Casimir bounds for a Heisenberg magnet in a field on a square

Site i has spin sᵢ and spin vector Sᵢ (ħ = 1). Enclose the lowest eigenvalue E₀ of
  (a) H = S₁·S₂ + S₁·S₄ + S₂·S₃ + S₃·S₄ − 2Σᵢ Sᵢᶻ, with all spins 3/2
  (b) H = S₁·S₂ + S₁·S₄ + S₂·S₃ + S₃·S₄ − 3Σᵢ Sᵢᶻ, with all spins 3/2

(a) Giving each term its own lowest eigenvalue, E₀ ≥ −27. Larger blocks can do better, and the addition of angular momenta solves some of them.

Two groups of sites whose spins add up to p and q have, at total spin S, a scalar product of at least [S(S+1) − p(p+1) − q(q+1)]/2. When a block's field μ equals one of its allowed values of S, S(S+1)/2 − μS is least there. Allowing single bonds to take shares of the field, write H as the sum of the left sides in
  S₁·S₂ − (S₁ + S₂)ᶻ ≥ (2 − 2·(15/4))/2 − 1 = −15/4
  S₁·S₄ − (S₁ + S₄)ᶻ ≥ −15/4
  S₂·S₃ − (S₂ + S₃)ᶻ ≥ −15/4
  S₃·S₄ − (S₃ + S₄)ᶻ ≥ −15/4
The shared terms add up: −1 − 1 = −2 for S₁ᶻ, S₂ᶻ, S₄ᶻ, S₃ᶻ. So E₀ ≥ −15. Allowing stars (a site with some of its neighbours) gains nothing.

Allowing bipartite blocks (two groups with every bond between them), write H as the sum of the left sides in
  (S₁ + S₃)·(S₂ + S₄) − 2(S₁ + S₂ + S₃ + S₄)ᶻ ≥ (6 − 2·12)/2 − 4 = −13
Here −1·2 = −2 for S₁ᶻ, S₃ᶻ, S₂ᶻ, S₄ᶻ. So E₀ ≥ −13.

For an upper bound, take the state with
  S₂ + S₄ (spin 3) and S₁ + S₃ (spin 3) coupled to spin 1 up, with scalar product −11 and ⟨S₁ᶻ⟩ = ⟨S₂ᶻ⟩ = ⟨S₃ᶻ⟩ = ⟨S₄ᶻ⟩ = 1/4
In a group of sites at its largest spin p, Sᵢ acts as sᵢ/p times the group's spin, and an inner bond gives sᵢsⱼ. The moments follow from a rule: if spins p and q are coupled to total spin S with Sᶻ = S, the first has the mean z component [S(S+1) + p(p+1) − q(q+1)]/(2S + 2). This gives ⟨H⟩ = −11/4 − 11/4 − 11/4 − 11/4 − 2 = −13. The bounds meet, so E₀ = −13.

(b) Term by term, E₀ ≥ −33.

Allowing single bonds to take shares of the field, write H as the sum of the left sides in
  S₁·S₂ − 2(S₁ + S₂)ᶻ ≥ (6 − 2·(15/4))/2 − 4 = −19/4
  S₁·S₄ − (S₁ + S₄)ᶻ ≥ −15/4
  S₂·S₃ − (S₂ + S₃)ᶻ ≥ −15/4
  S₃·S₄ − 2(S₃ + S₄)ᶻ ≥ −19/4
Here −1·2 − 1 = −3 for S₁ᶻ, S₂ᶻ; −1 − 1·2 = −3 for S₄ᶻ, S₃ᶻ. So E₀ ≥ −17. Allowing stars gains nothing.

Allowing bipartite blocks, write H as the sum of the left sides in
  (S₁ + S₃)·(S₂ + S₄) − 3(S₁ + S₂ + S₃ + S₄)ᶻ ≥ (12 − 2·12)/2 − 9 = −15
Here −1·3 = −3 for S₁ᶻ, S₃ᶻ, S₂ᶻ, S₄ᶻ. So E₀ ≥ −15.

For an upper bound, take the state with
  S₂ + S₄ (spin 3) and S₁ + S₃ (spin 3) coupled to spin 2 up, with scalar product −9 and ⟨S₁ᶻ⟩ = ⟨S₂ᶻ⟩ = ⟨S₃ᶻ⟩ = ⟨S₄ᶻ⟩ = 1/2
This gives ⟨H⟩ = −9/4 − 9/4 − 9/4 − 9/4 − 3·2 = −15. The bounds meet, so E₀ = −15.